Free energy of the spin-½ transverse-field Ising antiferromagnet on the prismatic pentagonal lattice with two types of bond at T = 3/2

The infinite prismatic pentagonal lattice has sites A, B and C in each cell (x,y). With a bare letter meaning cell 0, the bonds of type 1 are the translates of A–B, A–B(−1,0) and C–C(1,0); those of type 2 are the translates of A–C(0,−1) and B–C. Each site has Pauli matrices X, Y, Z, and H is the sum of XᵢXⱼ over bonds of type 1, (1/2) XᵢXⱼ over bonds of type 2 and −3 Zᵢ over sites. Bound f = −T ln tr e^(−H/T) per site.

Bounds are rounded outwards (lower ones down, upper ones up). Gaps and their scale Δ come from the printed numbers, and Δ is rounded up.

Cover the lattice with copies of a tile of N sites. The product of their Gibbs states gives Nf ≤ −T ln tr e^(−H_tile/T) + ⟨cut bonds⟩ (Gibbs–Bogoliubov). For a lower bound, put bonds related by H's symmetries in one class, and divide each coupling in the tile by the share of its class that the tiles keep. H is then the mean of that tiling's symmetric images, and as f is concave in H, Nf is at least the scaled tile's free energy.

The tile 1 = A, 2 = B, 3 = C has these levels.
even number of ↓: on ↑↑↑, ↑↓↓, ↓↑↓, ↓↓↑, [−9, 1/2, 0, 1; 1/2, 3, 1, 0; 0, 1, 3, 1/2; 1, 0, 1/2, 3] gives −9.104, 1.917, 3.037, 4.150
odd number of ↓: on ↑↑↓, ↑↓↑, ↓↑↑, ↓↓↓, [−3, 1/2, 0, 1; 1/2, −3, 1, 0; 0, 1, −3, 1/2; 1, 0, 1/2, 9] gives −4.150, −3.037, −1.917, 9.104
With them unrounded, the trace is e^(6.06923) + e^(2.7666) + e^(2.025) + e^(1.278) + e^(−1.28) + … ≈ 459.89, and the cut bonds average zero, so f ≤ −3.0654. It lacks a class of bond, and so gives no lower bound.

These are the bounds from the tiles found to keep the most squared coupling, with times that leave out that search.
N | bonds kept | f ≥ | f ≤ | time
3 | 2 of 5 | – | −3.0654 | <0.01 s
6 | 6 of 10 | −3.2008 | −3.0965 | 0.02 s
9 | 10 of 15 | −3.1791 | −3.1070 | 0.2 s

Now order the sites by y, then x, then letter. Give each a shield, a few earlier sites, and let h be its bonds to earlier sites plus its field. By strong subadditivity, f is at least the mean over sites of ⟨h⟩ − T[S(site and shield) − S(shield)]. Each term alone is at least −T ln λmax(R), where R is e^(−h/T) traced over the site.
A has the earlier neighbours B(−1,0), C(0,−1), and R has eigenvalues 7.727 (×2), 9.463 (×2). Its shield then grows by C(−1,0), C(1,−1).
B has the earlier neighbour A, and R = 8.355. Its shield then grows by C(−1,0), C(1,−1), C(2,−1).
C has the earlier neighbours B, C(−1,0), and R has eigenvalues 7.727 (×2), 9.463 (×2). Its shield then grows by C(2,−1), C(1,−1).
So −(1/2) ln(9.463 × 8.355 × 9.463) gives f ≥ −3.31. The Markov entropy decomposition instead minimizes that mean over density matrices that agree wherever their images under H's symmetries overlap, with shields grown to k sites. Its gap to the best tiling's f ≤ −3.1070 is given relative to Δ = 2.11, the most that the best lower bound lets f lie below −T ln 2.
k | unknown averages | f ≥ | gap/Δ | time
1 | 31 | −3.1646 | 2.7% | 0.2 s
2 | 38 | −3.1439 | 1.7% | 0.2 s
3 | 136 | −3.1422 | 1.7% | 0.3 s
4 | 547 | −3.1414 | 1.6% | 2 s

These are some uncertified averages in the density matrices that attain those bounds.
average | k = 1 | k = 2 | k = 4
⟨XX⟩ on A, B | −0.233 | −0.208 | −0.203
⟨XX⟩ on C, C(1,0) | −0.251 | −0.205 | −0.207
⟨XX⟩ on A, C(0,−1) | −0.201 | −0.113 | −0.099
⟨Z⟩ on A | 0.903 | 0.919 | 0.920
⟨Z⟩ on C | 0.887 | 0.914 | 0.916
⟨XX⟩ on B(−1,0), C(0,−1) | 0.286 | 0.077 | 0.020
⟨XX⟩ on B, C(−1,0) | 0.288 | 0.005 | 0.014

For comparison, the high-temperature series −T ln 2 − (61/12)T⁻¹ + (2977/288)T⁻³ is no bound. It is set beside the bounds on f here.
T | k = 3 ≥ | tiles ≤ | series
6 | −4.963 | −4.940 | −4.958
3 | −3.497 | −3.465 | −3.391
3/2 | −3.143 | −3.107 | −1.366
3/4 | −3.121 | −3.072 | 17.204
3/8 | −3.144 | −3.072 | 182.201